Bose–Hubbard model on the rectangular lattice at filling 2

Each site of the infinite rectangular lattice holds any number of bosons, n = b†b. A site has 2 horizontal bonds and 2 vertical bonds.
H = −Σ_horizontal K_ij − 2 Σ_vertical K_ij + Σ u_i, with K_ij = b_i†b_j + h.c. and u = 30n(n − 1).
Bound e, the lowest energy per site at mean density ⟨n⟩ = 2.

Bounds and percentage ranges are rounded outwards (lower ends down, upper ends up). Gaps and other percentages come from the printed numbers.

Anderson's bound writes H as a sum of overlapping cluster Hamiltonians h, each at least its lowest level. A chemical potential handles the density: replacing u by v = u − 70n shifts e by −140. Each h conserves N = Σ n, so small N can be diagonalized (levels at or near the minimum are rounded down, to certified floors). For the tail of large N, h is bounded by a sum of one-site floors, since ±K_ij ≤ n_i + n_j.
A horizontal bond has h = −K₁₂ + (1/6)(v₁ + v₂). On |2, 2⟩, |3, 1⟩, |4, 0⟩ (symmetrized) it is [−80/3, −2√3, 0; −2√3, −50/3, −2; 0, −2, 40/3]. For N = 0…4 the lowest levels are 0, −12.667, −23.718, −27.136, −27.7582. For whole n the floor is 5n² − (53/3)n ≥ 8n − 32 on each end, so h ≥ 8N − 64, which is at least −24 from N = 5 on.
A vertical bond has 2 times the h of a horizontal bond.
So e ≥ 140 − 27.7582 − 55.5164 ≥ 56.725.

For the star of bonds around a site, let h be 0.76u − 66.4n at the centre, plus the mean of 0.05u − 3.3n − K over its 2 horizontal neighbours, plus the mean of 0.19u − 15.2n − 2K over its 2 vertical neighbours. For N = 0…15 the lowest levels are 0, −66.442, −87.548, −95.531, −103.076, −105.619, −107.61, −109.333, −110.778, −111.139, −111.2118, −110.182, −108.779, −106.531, −103.828, −100.654. For whole n the floor is 22.8n² − 92.2n ≥ 3n − 99.2 on the centre, 0.75n² − 2.9n ≥ 3n − 11.6 on each of 2 tips and 2.85n² − 11.45n ≥ 3n − 17.7 on each of 2 tips, so h ≥ 3N − 157.8, which is at least −109.8 from N = 16 on. The stars add up to H with u replaced by u − 84.9n, so e ≥ 169.8 − 111.2118 ≥ 58.588.

Trial states bound e from above. The best Gutzwiller product of one-site states that was found has n = 2. On-site energy 60 and hopping 0 give e ≤ 60.000. Products of clusters of 2 sites, holding 1/2 of the vertical bonds, give 59.605. Those of 4 sites, holding 3/4 of the vertical bonds, give 59.404. A pair gas starts from n = 2 everywhere, with energy 60. Exciting a bond to (|3, 1⟩ + |1, 3⟩)/√2 costs Δ = 60, with matrix element τ = 2√3 and 4√3 on horizontal and vertical bonds. Let ψ be the square root of a distribution that excites disjoint bonds with weight y² each, y = 0.055 and 0.11. As ψ ≥ 0 and no off-diagonal element of H is positive, other hops can be dropped, and a bond that is excited with probability w adds at most w(Δ − 2τ/y). The monomer–dimer recursion gives w ≥ 0.0028613 and 0.011546. With 1 and 1 bonds per site that adds at most −0.9504, so e ≤ 59.050.

In the table, a cluster's bonds first have equal weights within a class, each with its share of its ends. Then each u, n and bond gets its own weight. The chemical potential is optimized for every entry. Sectors up to the listed N are certified one by one, on symmetric states, which hold the lowest level by Perron–Frobenius. Gaps from the reweighted bounds to 59.050 are relative to T = 1.81, the size of the retained hopping energy in the pair gas.
clusters | sites | N ≤ | states in the largest sector | e ≥ (equal) | e ≥ (reweighted) | gap | seconds
bonds | 2, 2 | 24 | 13 | 56.725 | 56.725 | 128% | 0.2
4-rings | 4 | 12 | 119 | 57.963 | 57.963 | 60% | 0.1
stars | 5 | 18 | 2200 | 58.361 | 58.588 | 26% | 2
two 4-rings on one bond | 6, 6 | 17 | 6666 | 58.290 | 58.575 | 26% | 3

Once averaged over the lattice's symmetries, a state has the same ⟨n⟩, ⟨u⟩ and ⟨K⟩ throughout each class, and reweighting exploits that. The optimum of the equally weighted stars has these uncertified averages:
part | averages | its best share of the class's u or K
α: 1 site of degree 4 | ⟨n⟩ = 2.00, ⟨u⟩ = 62.49 | 0.76
β: 2 sites of degree 1 | ⟨n⟩ = 2.00, ⟨u⟩ = 60.66 | 0.05
γ: 2 sites of degree 1 | ⟨n⟩ = 2.00, ⟨u⟩ = 61.37 | 0.19
2 horizontal bonds α–β | ⟨K⟩ = 0.87 | 1.00
2 vertical bonds α–γ | ⟨K⟩ = 1.29 | 1.00
After reweighting, ⟨u⟩ = 61.87 on sites, ⟨K⟩ = 0.92 on horizontal bonds and ⟨K⟩ = 1.18 on vertical bonds. Leaving the weights of n or of u unoptimized gives 58.412 or 58.361. With all weights free, also making equivalent sites agree on every P(n) up to n = 5 adds nothing visible. At the reweighted optimum (58.588) the 5-site cluster has N = 10. Thus 58.588 ≤ e ≤ 59.050, and the Gutzwiller bound is too high by 52% to 79% of T.

With the hopping scaled by s, using reweighted stars:
s | e ≥ | Gutzwiller e ≤ | its largest |⟨b⟩|
1/4 | 59.932 | 60.000 | 0
1/2 | 59.703 | 60.000 | 0
3/4 | 59.270 | 60.000 | 0
5/4 | 57.623 | 59.607 | 0.71
3/2 | 56.373 | 58.617 | 0.89
2 | 53.144 | 55.676 | 1.06
As e is concave in s, the true hopping energy at s = 1 is at least (56.373 − 59.05)/0.5 = −5.354 and at most (59.05 − 59.703)/0.5 = −1.306.